Cutting a C₁₄H₁₄ hydrocarbon with one hexagon into fragments: lower bounds in the Hubbard model

The molecule is C₁₄H₁₄, with the SMILES C=CC(=C)C=C1C=CC(=C)C(=C)C1=C. Its 14 carbons, numbered in that order, have one π orbital each, and the 14 bonds are 1–2–3–4, 5–6–7–8–9–10, 11–12, 13–14, 3–5, 6–13, 9–11 and 11–13. The Hamiltonian is H = −t Σ hᵢⱼ + U Σ nᵢ↑nᵢ↓, where hᵢⱼ = Σσ (c†ᵢσ cⱼσ + h.c.) hops along a bond. Here t = 1 and U = 8, so energies are in units of t.

We bound E₀, the lowest energy of this finite lattice model with 14 π electrons, using interacting pieces of at most six atoms.

Bounds are rounded outwards (lower ones down, upper ones up, after a tiny safety margin that can shift even round values). Gaps and percentages come from the printed numbers.

From above, the best determinant found, which breaks spin symmetry with |n↑ − n↓| up to 0.97, gives −3.426 and a matrix-product state of bond dimension 200 gives E₀ ≤ −4.527, with a hopping energy of −8.58. For a lower bound, put xᵢ = nᵢ − 1 and qᵢ = xᵢ²/2. Since Σxᵢ = 0, the on-site terms equal 8Σqᵢ. If H is cut into pieces, E₀ is at least the sum of their lowest eigenvalues, each taken over all electron numbers N and spins S (Anderson's bound).

Start with the stars (an atom and its neighbours). A piece that lies inside a larger one is dropped. Each term is shared equally among those of the nine pieces that contain it. Like pieces share a row.

piece | how many | N, S | energy ≥
−h₁₂ − (1/2)h₂₃ + 8q₁ + 4q₂ + (8/3)q₃ | 1 | 3, 1/2 | −0.6995
−(1/2)(h₂₃ + h₃₅) − h₃₄ + 4q₂ + (8/3)(q₃ + q₅) + 8q₄ | 1 | 4, 1 | −0.8789
−(1/2)(h₃₅ + h₅₆) + (8/3)(q₃ + q₅) + 2q₆ | 2 | 3, 1/2 | −0.5282
−(1/2)(h₅₆ + h₆₇ + h₆,₁₃) + (8/3)(q₅ + q₇ + q₁₃) + 2q₆ | 1 | 4, 1 | −0.7241
−(1/2)(h₆,₁₃ + h₁₁,₁₃) − h₁₃,₁₄ + 2q₆ + (8/3)(q₁₁ + q₁₃) + 8q₁₄ | 1 | 4, 1 | −0.9238
−(1/2)(h₇₈ + h₈₉) + (8/3)(q₇ + q₈ + q₉) | 1 | 3, 1/2 | −0.4988
−(1/2)(h₈₉ + h₉,₁₁) − h₉,₁₀ + (8/3)(q₈ + q₉ + q₁₁) + 8q₁₀ | 2 | 4, 1 | −0.9052

So E₀ ≥ −0.6995 − 0.8789 − 2×0.5282 − 0.7241 − 0.9238 − 0.4988 − 2×0.9052 = −6.5919. The pieces' ground states disagree: ⟨h₈₉⟩ is 0.59 in {8, 9, 10, 11} but 0.89 in {7, 8, 9} (the trial state has 0.47), and ⟨q₆⟩ is 0.032 in {6, 11, 13, 14} but 0.102 in {5, 6, 7, 13} (the trial state has 0.048). Moving a little of a term to the piece where it contributes the higher energy raises the sum.

The next table tunes the shares, then adds a free-electron piece that spans the whole graph (its minimum is −Σ|one-electron levels|), and then lets overlapping pieces trade terms Sᵢ·Sⱼ, xᵢxⱼ and longer hops that cancel in the sum. A linking piece is a bond that those rings miss, with its neighbours if that makes at most six.

pieces | how many | atoms in each | equal | tuned | free piece | trades | gap/hopping energy | seconds
bonds | 14 | 2 | −11.996 | −11.599 | −10.896 | −10.896 | 74% | 2.9
stars | 9 | 3–4 | −6.592 | −5.156 | −5.156 | −5.122 | 6.9% | 6.1
connected triples | 19 | 3 | −7.613 | −6.415 | −6.415 | −6.322 | 21% | 9.2
hexagons with linking pieces | 7 | 4–6 | −6.492 | −4.932 | −4.932 | −4.832 | 3.6% | 24
connected sets of four | 28 | 4 | −7.237 | −5.089 | −5.089 | −4.952 | 5.0% | 46
bonds with all their neighbours | 9 | 4–6 | −6.125 | −4.817 | −4.817 | −4.742 | 2.5% | 56

For the bonds with all their neighbours, the three steps remove 82%, 0% and 5% of the equal shares' gap.

Here is a whole certificate on the bonds with all their neighbours, with the shares from the column “tuned” rounded. A piece's slack is its mean in the trial state less its bound.

piece | copies | N, S | energy ≥ | slack
−h₁₂ − 0.72h₂₃ − 0.38h₃₄ − 0.25h₃₅ + 8q₁ + 7.71q₂ + 3.38q₃ + 2.88q₄ − 0.05q₅ | 1 | 5, 1/2 | −0.852 | 0.010
−0.28h₂₃ − 0.62h₃₄ − 0.74h₃₅ − 0.37h₅₆ + 0.29q₂ + 4.62q₃ + 5.12q₄ + 6.6q₅ − 0.18q₆ | 1 | 4, 1 or 6, 1 | −0.684 | 0.055
−0.01(h₃₅ + h₅₆ + h₆₇ + h₆,₁₃) + 0.1q₅ + 0.08q₆ + 0.01q₇ | 1 | 5, 1/2 | −0.023 | 0.010
−0.51h₅₆ − 0.9h₆₇ − 0.36h₆,₁₃ − 0.52h₇₈ + 1.18q₅ + 6.5q₆ + 7.55q₇ + 0.61q₈ − 0.05q₁₃ | 1 | 4, 0 or 6, 0 | −0.808 | 0.105
−0.11h₅₆ − 0.09h₆₇ − 0.25h₆,₁₃ − 0.13h₁₁,₁₃ − 0.29h₁₃,₁₄ + 0.17q₅ + 1.61q₆ + 0.07q₇ − 0.02q₁₁ + 2.21q₁₃ + 2.42q₁₄ | 1 | 6, 0 | −0.289 | 0.022
0.03(q₇ + q₈) | 1 | 2, 0 or 2, 1 | −0.001 | 0.003
−0.38(h₆,₁₃ + h₉,₁₁) − 0.77h₁₁,₁₂ − 0.76h₁₁,₁₃ − 0.71h₁₃,₁₄ − 0.01q₆ + 0.04q₉ + 6.3q₁₁ + 6.11q₁₂ + 5.86q₁₃ + 5.58q₁₄ | 1 | 6, 0 | −0.994 | 0.037
−0.48h₇₈ − 0.92h₈₉ − 0.86h₉,₁₀ − 0.43h₉,₁₁ + 0.34q₇ + 7.32q₈ + 6.75q₉ + 6.96q₁₀ − 0.06q₁₁ | 1 | 5, 1/2 | −0.927 | 0.050
−0.08h₈₉ − 0.14h₉,₁₀ − 0.19h₉,₁₁ − 0.23h₁₁,₁₂ − 0.11h₁₁,₁₃ + 0.04q₈ + 1.21q₉ + 1.04q₁₀ + 1.78q₁₁ + 1.89q₁₂ − 0.02q₁₃ | 1 | 6, 0 | −0.251 | 0.009

So E₀ ≥ −0.852 − 0.684 − 0.023 − 0.808 − 0.289 − 0.001 − 0.994 − 0.927 − 0.251 = −4.829. The slacks add up to 0.301, which is this certificate's gap up to rounding, and 35% of that lies in the piece on {5, 6, 7, 8, 13}. The best entry in the table of all the cuts gives −4.742 ≤ E₀ ≤ −4.527.